An electron in a spherical cavity with a metal wall: local-energy bounds

In effective atomic units, H = −½∇² − 2.5/(25 − r²) acts in the 3D continuum region r < 5, with ψ = 0 at r = 5. The potential is the attraction to the electron's image in the grounded wall. Bound E, the second level with ℓ = 1, from both sides. Levels are counted within that sector.

Bounds are rounded outwards (lower ones down, upper ones up). Gaps come from the printed numbers.

Put r = 5x and write the radial function as r f(x). On 0 < x < 1,
  Hf = [−(x − x³)f″ − (4 − 4x²)f′ − 5x f]/(50x − 50x³).
The boundary condition is f(1) = 0. Any such f with one simple node and a bounded local energy e = Hf/f is the second eigenfunction of H − e, with eigenvalue 0, so E lies between the extremes of e. The node is put at x = 3/5. For e to stay finite, f needs f′(0) = 0, f″(1) = −(3/2)f′(1) and f″(3/5) = −(20/3)f′(3/5).

Degree 5 allows:
  f = (1 − x)(3 − 5x)(414 + 1104x − 1775x² + 525x³) = 1242 − 12087x² + 21295x³ − 13075x⁴ + 2625x⁵,
  f′ = −24174x + 63885x² − 52300x³ + 13125x⁴,
  f″ = −24174 + 127770x − 156900x² + 52500x³,
  (50x − 50x³)·Hf = 114660x − 383310x² + 305665x³ + 171835x⁴ − 300725x⁵ + 91875x⁶,
  e = (7644 + 2474x − 3675x²)/(4140 + 15180x − 6710x² − 12500x³ + 5250x⁴).
Expand both polynomials in x^j(1 − x)^(4 − j):
j | numerator | denominator | ratio
0 | 7644 | 4140 | 1.85
1 | 33050 | 31740 | 1.04
2 | 49611 | 63670 | 0.78
3 | 30648 | 36180 | 0.85
4 | 6443 | 5360 | 1.20
The denominators are positive, so f has no other zero and e is a weighted mean of the ratios. Rows 2 and 0, rounded outwards, prove 0.77 ≤ E ≤ 1.85.

Degree 7 does better:
  f = (1 − x)(3 − 5x)(27 + 72x + 12x² − 258x³ + 222x⁴ − 55x⁵) = 81 − 405x² − 510x³ + 2790x⁴ − 3231x⁵ + 1550x⁶ − 275x⁷,
  f′ = −810x − 1530x² + 11160x³ − 16155x⁴ + 9300x⁵ − 1925x⁶,
  f″ = −810 − 3060x + 33480x² − 64620x³ + 46500x⁴ − 11550x⁵,
  (50x − 50x³)·Hf = 3645x + 9180x² − 80145x³ + 122610x⁴ − 19530x⁵ − 93835x⁶ + 75950x⁷ − 17875x⁸,
  e = (243 + 1503x − 885x² − 1179x³ + 715x⁴)/(270 + 990x + 840x² − 2460x³ − 360x⁴ + 1670x⁵ − 550x⁶).
Expand both polynomials in x^j(1 − x)^(6 − j):
j | numerator | denominator | ratio
0 | 243 | 270 | 0.900
1 | 2961 | 2610 | 1.134
2 | 10275 | 9840 | 1.044
3 | 15171 | 16200 | 0.936
4 | 10543 | 11250 | 0.937
5 | 3326 | 3500 | 0.950
6 | 397 | 400 | 0.993
Rows 0 and 1, rounded outwards, prove 0.900 ≤ E ≤ 1.135. Subdivision sharpens that to 0.900 ≤ E ≤ 1.039, with e least at x = 0.

The next level in the sector is Δ ≈ 1.17 higher. Polynomials that share a numerical solution's node, near x = 0.6052, are fitted to flatten e about its energy. Checked exactly, they give:
degree | lower | upper | gap/Δ | seconds
7 | 0.958 | 1.018 | 0.051 | 0.01
9 | 0.9846 | 0.9867 | 0.0018 | 0.02
11 | 0.985653 | 0.985703 | 4.3e-5 | 0.03
13 | 0.98567886 | 0.98567981 | 8.1e-7 | 0.04

At E ≈ 0.9857 the eigenfunction's series begins 1 − 5.43x² + 10.3x⁴, and f/81 begins 1 − 5x² − 6.30x³ + 34.4x⁴ − 39.9x⁵. The printed f of degree 7 has ⟨r⟩ ≈ 2.697, against 2.695 for the eigenfunction (both uncertified). Its bounds are 0.12 Δ apart, while its mean energy is only 4.8e-5 Δ above E (from unrounded values). With the node held at 3/5, the fit of degree 13 gives only 0.949 ≤ E ≤ 1.010, a gap of 0.052 Δ.

Local-energy bounds on the lowest level at four values of ℓ:
ℓ | lower | upper
0 | 0.0345 | 0.0346
1 | 0.2122 | 0.2123
2 | 0.4477 | 0.4478
3 | 0.7373 | 0.7374
So E lies above the lowest levels of ℓ = 0, 1, 2 and 3.